Torsional levels of dimethyl disulfide

Let φ be the C–S–S–C dihedral angle of dimethyl disulfide (SMILES CSSC). In cm⁻¹, on 2π-periodic functions,

H = −(d/dφ)F(d/dφ) + V, F = 0.97 + 0.135 cos φ + 0.061 cos 2φ,
V = 1510 + 536 cos φ + 1543 cos 2φ + 379 cos 3φ + 47 cos 4φ + 42 cos 5φ.

V was fitted to MP2/def2-TZVP energies along a relaxed scan (rms error 9 cm⁻¹), and F to the inverse reduced moment of inertia; the rounded numbers define H. Let E₀ < E₁ < … be the levels whose states are even in φ. Bound the ground level E₀ and the spacings above it, and find what they prove about the shape of dimethyl disulfide. All claims are about this model, not about experiment.

Bounds, including derived ones, the tabulated min U and any figure marked "at least" or "at most", are rounded outwards (lower ones down, upper ones up). Percentages come from the printed numbers.

Between 0° and 180°, V peaks at 0° (4057.0) and 180° (2143.0). The well at 86° has V = 0.1509 and V″ = 5703.314, so its harmonic quantum is √(2·0.9190761·5703.314) = 102.3893 and its harmonic ground level 51.3456.

For any S(φ), Barta's inequality with exp S gives E₀ ≥ min U, where U = V − (FS′)′ − FS′². A cosine series S makes U a polynomial in cos φ, whose minimum is checked by Sturm's theorem.

S = 3.752 cos φ − 13.79 cos 2φ gives U ≈ 1141.454 + 586.220 cos φ + 1484.800 cos 2φ + 302.686 cos 3φ + 405.783 cos 4φ + 64.516 cos 5φ + 11.600 cos 6φ, with the minima 50.395 at 83° and 50.417 at 96°.

S = 1.932 cos φ − 13.67 cos 2φ − 0.5847 cos 3φ gives a U with the minima 50.795 at 81° and 50.797 at 92°.

S = 3.33104 cos φ − 17.32048 cos 2φ − 0.12592 cos 3φ − 0.87537 cos 4φ gives a U with the minima 51.2418 at 79°, 51.2417 at 90° and 51.2423 at 108°.

cosines in S | best min U found | distance to the upper bound 51.284902, relative to the zero-point energy 51.1 | time
1 | 0.1 | 100% | 70 ms
2 | 50.39 | 1.8% | 100 ms
3 | 50.79 | 0.97% | 200 ms
4 | 51.241 | 0.086% | 200 ms
6 | 51.28391 | 0.0019% | 400 ms

Excited levels need another argument. Keep cos mφ for m ≤ M. Within the omitted waves H ≥ 0.871m², and only the first 5 of them couple back, so a finite matrix bounds every level from below. That floor passes E₁ only from m ≈ √(153.1/0.871) = 13.3. The upper ends are Ritz values, and the results after this table use M = 50. Rows that would repeat the one above are left out.

M | E₀ | E₁ | time
10 | [−411, 68] | [−183, 253] | 10 ms
20 | [−143, 52] | [50, 155] | 20 ms
30 | [51.28480, 51.28493] | [153.10709, 153.10799] | 30 ms
40 | [51.284901, 51.284902] | [153.107703, 153.107704] | 40 ms

In this table Barta's bound with 4 cosines is passed at M = 30. The lowest harmonic level, 51.3456, is too high by at least 0.060.

With E₁ in [153.107703, 153.107704], the spacing E₁ − E₀ is 101.82 to 101.83. The same truncation works in the other sector, where the bounds are subtracted before rounding. Among sin mφ, the lowest level is at most 9×10⁻⁹ above E₀. E₀ is about 2091.7 below the lowest peak, at 180°.

Gaps and ratios use the printed bounds unless stated. Intermediate decimals and uncertified values are each rounded from full precision.